A few dressed operators in place of all of T1 and T2: H₇⁻ on a square lattice with spacing 1.25 Å

H₇⁻, on the sites (0,0), (1,0), (1,1), (2,0), (3,0), (4,0), (5,0) of a square lattice with spacing 1.25 Å. We keep all 8 electrons, in 7 atom-centred combinations of RHF/cc-pVDZ orbitals. They are 1 = s(H1), 2 = s(H2), 3 = s(H3), 4 = s(H4), 5 = s(H5), 6 = s(H6), 7 = s(H7).

H = Σ h_pq E_pq + ½ Σ (pq|rs)(E_pq E_rs − δ_qr E_ps), where E_pq = a_p†a_q + b_p†b_q, and a and b annihilate up and down electrons. Our bounds are for this finite model, defined by these rounded integrals, with h_pq = h_qp, (pq|rs) = (qp|rs) = (rs|pq) and all others zero. Repulsion integrals under 3 were replaced by their mean field. All energies are in millihartree.
h11 = −1623, h22 = −2037, h33 = −1827, h44 = −2046, h55 = −1933, h66 = −1783, h77 = −1463, h12 = −149, h13 = −60, h14 = 33, h15 = −8, h16 = 2, h17 = −2, h23 = −166, h24 = −173, h25 = 36, h26 = −10, h27 = 2, h34 = −38, h35 = −5, h36 = −5, h37 = 6, h45 = −156, h46 = 33, h47 = −12, h56 = −170, h57 = 29, h67 = −159
(11|11) = 604, (11|22) = 370, (11|33) = 269, (11|44) = 206, (11|55) = 139, (11|66) = 104, (11|77) = 84, (22|22) = 803, (22|33) = 367, (22|44) = 392, (22|55) = 211, (22|66) = 140, (22|77) = 105, (33|33) = 648, (33|44) = 287, (33|55) = 189, (33|66) = 134, (33|77) = 103, (44|44) = 757, (44|55) = 390, (44|66) = 209, (44|77) = 139, (55|55) = 733, (55|66) = 385, (55|77) = 206, (66|66) = 757, (66|77) = 376, (77|77) = 657
(12|12) = 9, (13|13) = 5, (23|23) = 8, (24|24) = 8, (34|34) = 4, (45|45) = 10, (56|56) = 9, (67|67) = 9
(11|12) = −3, (11|13) = 20, (11|14) = 10, (11|15) = −4, (11|16) = −3, (11|17) = 3, (11|24) = −9, (11|45) = −4, (22|12) = −18, (22|13) = 11, (22|24) = −5, (22|25) = 3, (22|45) = −13, (33|12) = −3, (33|13) = 19, (33|14) = −5, (33|23) = 8, (33|24) = 3, (33|34) = −3, (33|35) = 10, (33|36) = 3, (33|37) = −7, (33|45) = −5, (44|12) = −15, (44|13) = −3, (44|14) = 15, (44|23) = 9, (44|25) = −5, (44|34) = −8, (44|35) = 3, (44|45) = −14, (44|46) = 6, (44|47) = 4, (44|56) = −9, (44|67) = −3, (55|12) = −4, (55|14) = 6, (55|15) = −3, (55|23) = 3, (55|24) = −8, (55|25) = 6, (55|34) = −5, (55|35) = 9, (55|45) = −11, (55|56) = −8, (55|57) = 11, (55|67) = −12, (66|16) = −4, (66|25) = 3, (66|36) = 3, (66|37) = −3, (66|45) = −10, (66|46) = 6, (66|56) = −11, (66|67) = −14, (77|17) = 5, (77|36) = 3, (77|37) = −9, (77|47) = 4, (77|56) = −12, (77|57) = 11, (77|67) = −10

Can we bound the energy E of the lowest singlet to within 1.5 with a few well-chosen sums of cubic operators? The variational 2-RDM (two-electron reduced density matrix) lower bound, or bootstrap, is a semidefinite program. Its unknowns are the one- and two-body moments (expectation values), and it minimizes ⟨H⟩ under conditions that the true state meets. The moments that it finds, the minimizer, need not be those of any state. They can be taken real, and averaged over spin rotations. We start with the sum rules ⟨N⟩ = 8, ⟨E_pq N⟩ = 8⟨E_pq⟩ and ⟨S²⟩ = 0, and with ⟨O†O⟩ ≥ 0 for every O that removes two electrons (the P condition), adds two (Q) or moves one (G). The three-index conditions T1 and T2 are large, so we impose them only on a few chosen operators, such as eigenvectors of their matrices at the current minimizer. Each can give a separate inequality, or a row of a small matrix, which covers their combinations too. At each step we try further conditions, shortlist them by their results, and from that list keep the cheapest that meets the target, or else the cheapest that gains at least three quarters as much as the best.

For orbital 1, say, α1 = a1†a1, β1 = b1†b1, α1′ = 1 − α1, n1 = E11, m1 = 2 − n1, q1 = n1 − 1, S1 is its spin, and s1 projects on single occupation. A configuration lists the number of electrons in each orbital. The upper bound comes from a trial state, here the lowest singlet eigenvector, at −8842.66. Its main configurations, with their weights rounded down, are 2111111 9.1%, 1121111 4.4%, 1112111 4.2%, 2021111 4.1%, 1111211 3.8%, 2012111 3.7%. Numbers are computed in floating point unless they are called proved. Proved bounds are rounded outwards. Unproved energies and gains can be off by 1 in their last digit, as we round them so that they add up. Working uses the printed numbers, an expectation value given without working uses the unrounded moments, and a 0 may be a small number rounded.

Step 1. P, Q and G give −8864.01, which leaves a gap of 21.35. We show a few of the moments, rounded, in units of 10⁻⁴. We mostly pick ones that differ a lot from the trial state's, or that a test below depends on.
moment | meaning | trial state | minimizer
s4 | s(H4) singly occupied | 5959 | 6488
s7 | s(H7) singly occupied | 6394 | 6485
S2·S4 | spin correlation of s(H2) and s(H4) | −663 | −881
S5·S6 | spin correlation of s(H5) and s(H6) | −1366 | −1645
E41 | an electron from s(H1) to s(H4) | −2748 | −2849
E65 | an electron from s(H5) to s(H6) | 5004 | 5118
E76m6 | an electron from s(H6) to s(H7), times holes in s(H6) | 4084 | 3828
Against the trial state, the minimizer changes the terms of H that move no electrons by −42.1. Among the others, it saves most on moving an electron from s(H5) to s(H6) (−5.1).

Erdahl's T1 condition is ⟨O†O + OO†⟩ ≥ 0 for any sum O of products of three annihilators. The three-body terms cancel. T2 is like T1, but for products of a creator followed by two annihilators.
We count one eigenvector for each spin multiplet, and mark the quartets with a star. T1's lowest eigenvalues are −150, −141, −129, −125, −122, −117, −110, −94, −92, −85, −78. T2's lowest eigenvalues are −214, −210, −197, −188, −180, −174, −168, −160, −158, −154, −151. The lowest eigenvector of T2 begins 0.25 a3†b4a4 + 0.20 a2†b3a3 − 0.18 a1†b3a3 + 0.18 b2†b4b2 − 0.18 a3†b1a1. These terms carry 20% of its weight, and on their own give ⟨O†O + OO†⟩ = 578, so the small terms are what makes it negative.

To find the numbered tests, we scan thousands of simple three-index inequalities at the minimizer, and pick a few that it breaks, favouring short ones with a large estimated gain.

(1) This tests the amplitude for moving an electron from s(H6) to s(H7) with the T1 operators u = a6a7b7, v = a6b6a7 and w = a5a6b7, writing (u,v) for ⟨u†v + vu†⟩.
(u,u) = ⟨α6α7β7 + α6′α7′β7′⟩ = ⟨1 − α6 − α7 − β7 + α6α7 + α6β7 + α7β7⟩ = 644
(v,v) = ⟨α6β6α7 + α6′β6′α7′⟩ = ⟨1 − α6 − β6 − α7 + α6β6 + α6α7 + β6α7⟩ = 702
(w,w) = ⟨α5α6β7 + α5′α6′β7′⟩ = ⟨1 − α5 − α6 − β7 + α5α6 + α5β7 + α6β7⟩ = 2179
(u,v) = ⟨b7†b6 − b7†b6α6 − b7†b6α7⟩ = −627
(u,w) = ⟨a7†a5 − a7†a5α6 − a7†a5β7⟩ = 972
(v,w) = ⟨a7†b6†b7a5⟩ = −573
For O = 11u + 7v − 3w, (O,O) = 121(644) + 49(702) + 9(2179) + 154(−627) − 66(972) − 42(−573) = −4711, which is impossible. The trial state gives 10831.

T2′ extends T2 by letting each of its two squares add its own single annihilators, on any of the same orbitals, to O. Three sets in braces give the orbitals for each of O's three factors. Eigenvectors halfway to the trial state are taken at the mean of its moments and the minimizer's.
A condition's cost is its number of Lagrange multipliers: one for an equation or inequality, and r(r + 1)/2 for each spin block with r rows, which makes 3724 for P, Q and G. Its gain is the rise in the bound when we add it and solve again.
To search for good orbitals for a type of condition, we estimate the gains of many choices, solve with up to three of the most promising, and list the best. Other candidates may just take the orbitals of a numbered test. In all we solve with 12 conditions, and list 11.
condition | cost | gain
(1) with any coefficients | 6 | 0.20
9 lowest T1 eigenvectors as separate inequalities | 9 | 4.11
9 lowest T2 eigenvectors as separate inequalities | 9 | 3.71
18 lowest T1 eigenvectors as separate inequalities | 18 | 4.48
9 lowest T2 eigenvectors halfway to the trial state as one matrix | 37 | 6.52
9 lowest T1 eigenvectors as one matrix | 45 | 5.58
9 lowest T1 eigenvectors halfway to the trial state as one matrix | 45 | 6.83
9 lowest T2 eigenvectors as one matrix | 45 | 4.81
18 lowest T2 eigenvectors as one matrix | 154 | 6.28
T1 on {2,3}{1,2,4}{1,3,4} | 181 | 2.74
T2′ on the commutators [H, a_p] | 231 | 0.00
We keep the 9 lowest T2 eigenvectors halfway to the trial state as one matrix, and the gap falls to 14.83.

Step 2.
moment | meaning | trial state | minimizer
S1·S7 | spin correlation of s(H1) and s(H7) | 59 | −32
S4·S7 | spin correlation of s(H4) and s(H7) | −469 | −288
S5·S6 | spin correlation of s(H5) and s(H6) | −1366 | −1570
S5·S7 | spin correlation of s(H5) and s(H7) | 274 | 210
E65 | an electron from s(H5) to s(H6) | 5004 | 5094

T1's lowest eigenvalues are −119, −113, −96, −88, −80, −72, −68, −64, −61, −55, −52*. T2's lowest eigenvalues are −159, −143, −129, −127, −125, −117, −114, −112*, −112, −110, −105*. The lowest eigenvector of T2 begins 0.19 a3†b7a7 − 0.16 a3†b5a5 − 0.16 a2†b4a4 − 0.16 a3†b6a3 + 0.15 b7†b5b4. These terms carry 14% of its weight, and on their own give ⟨O†O + OO†⟩ = 291.

(2) This tests the amplitude for moving an electron from s(H4) to s(H6) with the T1 operators u = a5a6a7, v = a4a5a7 and w = a1a5a7.
(u,u) = ⟨α5α6α7 + α5′α6′α7′⟩ = ⟨1 − α5 − α6 − α7 + α5α6 + α5α7 + α6α7⟩ = 95
(v,v) = ⟨α4α5α7 + α4′α5′α7′⟩ = ⟨1 − α4 − α5 − α7 + α4α5 + α4α7 + α5α7⟩ = 1228
(w,w) = ⟨α1α5α7 + α1′α5′α7′⟩ = ⟨1 − α1 − α5 − α7 + α1α5 + α1α7 + α5α7⟩ = 3069
(u,v) = ⟨a6†a4 − a6†a4α5 − a6†a4α7⟩ = 349
(u,w) = ⟨a6†a1 − a6†a1α5 − a6†a1α7⟩ = −351
(v,w) = ⟨−a4†a1 + a4†a1α5 + a4†a1α7⟩ = −343
For O = 12u − 3v + w, (O,O) = 144(95) + 9(1228) + 3069 − 72(349) + 24(−351) − 6(−343) = −3693, which is impossible. The trial state gives 1774. Mixing in 3693/5467 ≈ 68% of the trial state would repair it, so alone it can close at most that much of the gap.

condition | cost | gain
lowest T1 eigenvector | 1 | 1.16
(2) alone | 1 | 0.11
9 lowest T1 eigenvectors as separate inequalities | 9 | 2.11
9 lowest T2 eigenvectors as separate inequalities | 9 | 1.78
18 lowest T2 eigenvectors as separate inequalities | 18 | 2.08
9 lowest T1 eigenvectors halfway to the trial state as one matrix | 37 | 3.35
9 lowest T2 eigenvectors as one matrix | 37 | 2.33
9 lowest T1 eigenvectors as one matrix | 45 | 2.86
T1 on {7}{4,5,6}{5,6,7} | 72 | 0.87
9 lowest T2 eigenvectors in one matrix with those kept | 139 | 2.86
We keep the 9 lowest T1 eigenvectors halfway to the trial state as one matrix, and the gap falls to 11.48.

Step 3.
moment | meaning | trial state | minimizer
q6 | excess electrons in s(H6) | −47 | 96
S1·S7 | spin correlation of s(H1) and s(H7) | 59 | −46
S5·S6 | spin correlation of s(H5) and s(H6) | −1366 | −1532
E64 | an electron from s(H4) to s(H6) | −127 | −282
E65 | an electron from s(H5) to s(H6) | 5004 | 5066

T1's lowest eigenvalues are −88, −76, −75, −65, −53, −51, −49, −42, −39, −37*, −36. T2's lowest eigenvalues are −113, −110, −109, −106, −103, −103, −101, −98, −94, −91, −86. The lowest eigenvector of T2 begins 0.19 a5†b4a4 − 0.18 b7†b5b4 − 0.14 a5†b6a5 − 0.14 b5†b6b5 − 0.13 a7†a7b6. These terms carry 12% of its weight, and on their own give ⟨O†O + OO†⟩ = 311.

condition | cost | gain
lowest T2 eigenvector | 1 | 0.72
9 lowest T1 eigenvectors as separate inequalities | 9 | 0.84
9 lowest T2 eigenvectors as separate inequalities | 9 | 0.99
9 lowest T1 eigenvectors halfway to the trial state as one matrix | 37 | 2.20
9 lowest T1 eigenvectors as one matrix | 45 | 1.52
9 lowest T2 eigenvectors as one matrix | 45 | 1.23
9 lowest T1 eigenvectors in one matrix with those kept | 154 | 2.21
9 lowest T2 eigenvectors in one matrix with those kept | 154 | 1.55
We keep the 9 lowest T1 eigenvectors halfway to the trial state as one matrix, and the gap falls to 9.28.

Step 4.
moment | meaning | trial state | minimizer
q6 | excess electrons in s(H6) | −47 | 101
S1·S7 | spin correlation of s(H1) and s(H7) | 59 | −22
S3·S7 | spin correlation of s(H3) and s(H7) | −1308 | −1508
E42 | an electron from s(H2) to s(H4) | 3821 | 3891
E65 | an electron from s(H5) to s(H6) | 5004 | 5088
Against the trial state, the minimizer changes the terms of H that move no electrons by −20.6. Among the others, it saves most on moving an electron from s(H5) to s(H6) (−3.9), then an electron from s(H2) to s(H4) (−2.6), then an electron from s(H4) to s(H6) (−1.7).

T1's lowest eigenvalues are −61, −58, −56, −50, −47, −42, −41, −39, −34*, −33, −29. T2's lowest eigenvalues are −125, −117, −106, −97, −94, −91, −88, −84, −82, −81, −80. The lowest eigenvector of T2 begins 0.22 a5†b4a4 − 0.21 b4†b5b4 − 0.18 a2†b1a1 − 0.17 a2†b4a1 − 0.17 a4†a5b4. These terms carry 18% of its weight, and on their own give ⟨O†O + OO†⟩ = 646.

We solve with 11 conditions, and list 9.
condition | cost | gain
lowest T1 eigenvector | 1 | 0.14
9 lowest T1 eigenvectors as separate inequalities | 9 | 0.38
9 lowest T2 eigenvectors as separate inequalities | 9 | 0.49
9 lowest T1 eigenvectors as one matrix | 37 | 0.50
9 lowest T2 eigenvectors as one matrix | 45 | 0.63
T1 on {1,3}{2,3}{1,2,4} | 130 | 0.04
18 lowest T2 eigenvectors as one matrix | 139 | 0.79
9 lowest T2 eigenvectors in one matrix with those kept | 154 | 0.82
9 lowest T1 eigenvectors in one matrix with those kept | 306 | 1.27
We keep the 9 lowest T1 eigenvectors in one matrix with those kept, and the gap falls to 8.01.

Step 5.
moment | meaning | trial state | minimizer
q6 | excess electrons in s(H6) | −47 | 40
S1·S7 | spin correlation of s(H1) and s(H7) | 59 | 3
S5·S6 | spin correlation of s(H5) and s(H6) | −1366 | −1513
E42 | an electron from s(H2) to s(H4) | 3821 | 3875
E65 | an electron from s(H5) to s(H6) | 5004 | 5071

T1's lowest eigenvalues are −36, −34, −32, −28, −24, −20*, −20, −17, −17*, −16, −14. T2's lowest eigenvalues are −73, −70, −67, −65, −62, −61, −59, −56, −54, −54, −52*. The lowest eigenvector of T2 begins 0.22 b1†b2b1 − 0.22 a1†b2a2 − 0.20 b7†b7b6 + 0.17 a5†b1a1 − 0.14 a7†a7b6. These terms carry 19% of its weight, and on their own give ⟨O†O + OO†⟩ = 833.

We solve with 10 conditions, and list 9.
condition | cost | gain
9 lowest T1 eigenvectors as separate inequalities | 9 | 0.33
9 lowest T2 eigenvectors as separate inequalities | 9 | 0.67
9 lowest T1 eigenvectors as one matrix | 31 | 0.51
9 lowest T1 eigenvectors halfway to the trial state as one matrix | 31 | 0.63
9 lowest T2 eigenvectors halfway to the trial state as one matrix | 37 | 1.15
9 lowest T2 eigenvectors as one matrix | 45 | 0.79
9 lowest T2 eigenvectors in one matrix with those kept | 154 | 1.02
T1 on {5,6}{5,7}{3,4,6,7} | 281 | 0.08
9 lowest T1 eigenvectors in one matrix with those kept | 511 | 0.96
We keep the 9 lowest T2 eigenvectors halfway to the trial state as one matrix, and the gap falls to 6.86.

Step 6.
moment | meaning | trial state | minimizer
q6 | excess electrons in s(H6) | −47 | 46
S1·S7 | spin correlation of s(H1) and s(H7) | 59 | 6
S5·S6 | spin correlation of s(H5) and s(H6) | −1366 | −1521
E42 | an electron from s(H2) to s(H4) | 3821 | 3886
E65 | an electron from s(H5) to s(H6) | 5004 | 5099

T1's lowest eigenvalues are −35, −28, −27, −26, −22, −19*, −18, −17, −16*, −14, −13. T2's lowest eigenvalues are −55, −53, −52, −50, −47, −46, −44, −43, −43*, −41, −40. The lowest eigenvector of T2 begins 0.20 a4†b5a5 − 0.16 a2†a7b2 − 0.16 a7†b7a7 + 0.16 a2†b5a5 + 0.16 b3†b5b4. These terms carry 14% of its weight, and on their own give ⟨O†O + OO†⟩ = 471.

We solve with 10 conditions, and list 9.
condition | cost | gain
lowest T2 eigenvector | 1 | 0.21
9 lowest T1 eigenvectors as separate inequalities | 9 | 0.24
9 lowest T2 eigenvectors as separate inequalities | 9 | 0.40
18 lowest T1 eigenvectors as separate inequalities | 18 | 0.27
9 lowest T1 eigenvectors as one matrix | 31 | 0.35
9 lowest T2 eigenvectors as one matrix | 37 | 0.50
T1 on {5,6}{4,5,7}{4,6,7} | 181 | 0.04
9 lowest T2 eigenvectors in one matrix with those kept | 306 | 0.94
9 lowest T1 eigenvectors in one matrix with those kept | 511 | 0.75
We keep the 9 lowest T2 eigenvectors in one matrix with those kept, and the gap falls to 5.92.

We stop here, at our limit of six steps.

These six additions cost 760, and fall short of the target. Leaving out each addition in turn would lose 0.00, 0.00, 0.00, 1.38, 0.00 and 0.94. For comparison, P, Q and G would leave 5.96 with all of T1 at a cost of 6958, or 0.77 with all of T2′ at a cost of 74781.

For the conditions that we kept, the Lagrange multipliers write H as a constant plus terms with nonnegative expectation values (a sum-of-squares certificate, too long to print). Rounding them and the trial state, checking in exact arithmetic and rounding the result outwards proves −8848.59 ≤ E ≤ −8842.66.
Evaluating the certificate in the trial state shows where the remaining gap is, rounded so as to add up: 0.29 in P, 0.62 in Q, 1.78 in G, 1.56 in step 4's addition and 1.67 in step 6's addition. The other conditions have under 0.01 each.